Replacing the long-range repulsion in a 12-dot piece of the triangular lattice by a short-range lower bound

The dots, with one orbital each, lie on a triangular grid:

 1   2       3
   4   5   6   7
         8       9  10
          11  12

The 16 nearest-neighbour bonds are 1–2, 4–5–6–7, 9–10, 11–12, 1–4, 2–4, 2–5, 3–6, 3–7, 5–8, 6–8, 7–9, 8–11 and 9–12. The Hamiltonian is H = −t Σ hᵢⱼ + U Σ nᵢ↑nᵢ↓ + Σ Vᵢⱼnᵢnⱼ, where hᵢⱼ = Σσ (c†ᵢσ cⱼσ + h.c.) hops along a bond. Here t = 1 and U = 20, so energies are in units of t. The last sum has each pair of dots once. At r spacings apart, Vᵢⱼ is 4/r rounded to 0.01.

E₀ is the lowest energy of this finite extended Hubbard model with four electrons. How much of the repulsion can a short-range model keep, while staying below it as an operator?

Bounds are rounded outwards (lower ones down, upper ones up), and the uniform repulsion W is rounded down. Errors come from the printed numbers.

Up to one-body terms the repulsion is ½Σᵢⱼ Vᵢⱼnᵢnⱼ, with Vᵢᵢ = U. Some of its rows are:
dot 1: 20.00, 4.00, 1.33, 4.00, 2.31, 1.51, 1.11, 1.51, 0.92, 0.76, 1.11, 0.92
dot 2: 4.00, 20.00, 2.00, 4.00, 4.00, 2.31, 1.51, 2.00, 1.15, 0.92, 1.33, 1.11
dot 3: 1.33, 2.00, 20.00, 1.51, 2.31, 4.00, 4.00, 2.00, 2.00, 1.51, 1.51, 1.51
dot 4: 4.00, 4.00, 1.51, 20.00, 4.00, 2.00, 1.33, 2.31, 1.11, 0.87, 1.51, 1.15
dot 5: 2.31, 4.00, 2.31, 4.00, 20.00, 4.00, 2.00, 4.00, 1.51, 1.11, 2.00, 1.51
dot 6: 1.51, 2.31, 4.00, 2.00, 4.00, 20.00, 4.00, 4.00, 2.31, 1.51, 2.31, 2.00

Put xᵢ = nᵢ − ρᵢ, with ρ = (0.44, 0.26, 0.39, 0.28, 0.15, 0.28, 0.22, 0.22, 0.22, 0.79, 0.5, 0.25) rounded from the density of H's numerical ground state, so that Σxᵢ = 0; all eigenvalues below are on such neutral vectors. If V − W is positive semidefinite on them, dropping ½x·(V − W)x can only lower the energy. This is Onsager's argument, and it leaves the repulsion W and a one-body potential. The simpler model's ground state, tried in the full H, also gives an upper bound. A uniform on-site W can be as large as V's least eigenvalue, 14.542, whose charge pattern is (0.01, −0.04, 0.07, 0.05, −0.01, 0.33, −0.43, −0.32, 0.54, −0.16, 0.35, −0.39). With W = 14.54, the dropped term's mean in H's numerical ground state is spread over V's eigenvectors as follows.

eigenvalue v | ⟨x²⟩ along it | ½(v − 14.54)⟨x²⟩
14.542 | 0.2894 | 0.0003
14.611 | 0.2352 | 0.008
15.028 | 0.3102 | 0.076
15.626 | 0.3042 | 0.165
15.933 | 0.2866 | 0.200
16.357 | 0.2772 | 0.252
16.723 | 0.2735 | 0.299
17.985 | 0.1666 | 0.287
20.982 | 0.0866 | 0.279
21.491 | 0.0751 | 0.261
26.156 | 0.0371 | 0.215

A small semidefinite program then chooses, for each of three ranges, a W that is positive semidefinite on neutral vectors and makes that mean nearly least, and V − W ⪰ 0 is checked exactly after rounding. The longest-ranged W is not shown. The table has each entry where some W isn't 0.

dot or pair | V | W on-site | W up to one bond
1 | 20.00 | 15.07 | 17.99
2 | 20.00 | 15.53 | 16.92
3 | 20.00 | 15.74 | 18.01
4 | 20.00 | 15.75 | 17.64
5 | 20.00 | 13.17 | 16.69
6 | 20.00 | 14.48 | 16.70
7 | 20.00 | 15.06 | 17.46
8 | 20.00 | 14.47 | 16.27
9 | 20.00 | 12.59 | 15.76
10 | 20.00 | 17.72 | 16.86
11 | 20.00 | 14.76 | 17.67
12 | 20.00 | 15.34 | 17.32
1–2 | 4.00 | 0 | 1.69
1–4 | 4.00 | 0 | 2.07
2–4 | 4.00 | 0 | 1.63
2–5 | 4.00 | 0 | 1.07
3–6 | 4.00 | 0 | 1.59
3–7 | 4.00 | 0 | 2.00
4–5 | 4.00 | 0 | 1.40
5–6 | 4.00 | 0 | 1.10
5–8 | 4.00 | 0 | 1.19
6–7 | 4.00 | 0 | 1.59
6–8 | 4.00 | 0 | 0.97
7–9 | 4.00 | 0 | 1.15
8–11 | 4.00 | 0 | 1.34
9–10 | 4.00 | 0 | 0.51
9–12 | 4.00 | 0 | 1.03
11–12 | 4.00 | 0 | 1.80

Each interacting model's energy is certified by Cholesky factorization in every spin sector, in about 2.1 s. The best determinant found, with Sᶻ = 2, gives 2.727, which is 0.192 above the last row's upper bound. Errors are measured from that bound, as shares of this correlation energy.

W | largest eigenvalue of V − W | dropped term's mean in H's state | Σ⟨nᵢ↑nᵢ↓⟩ in the simpler model | E₀ ≥ | E₀ ≤ | lower bound's error
none (Hartree) | 26.16 | 19.066 | 0.51 | −28.167 | 13.853 | 15991%
uniform on-site | 11.62 | 2.042 | 0.03 | −0.822 | 4.139 | 1748%
on-site | 11.34 | 1.468 | 0.03 | 0.235 | 3.527 | 1198%
up to one bond | 6.34 | 0.434 | 0.01 | 1.993 | 2.827 | 282%
up to two bonds | 3.03 | 0.215 | 0.01 | 2.300 | 2.564 | 122%
all of V | 0.00 | 0.000 | 0.004 | 2.534 | 2.535 | –

A lower bound loses the dropped mean plus whatever the simpler model gains by relaxing: in the row “uniform on-site”, 2.042 + 1.315 = 3.357. Cutting V off in the fluctuations x, while keeping the one-body potential, isn't safe. Taking U alone or U and the bonds' Vᵢⱼ as W leaves least eigenvalues of −5.46 and −5.98 in V − W, and gives energies of about 6.355 and 2.614, both above E₀.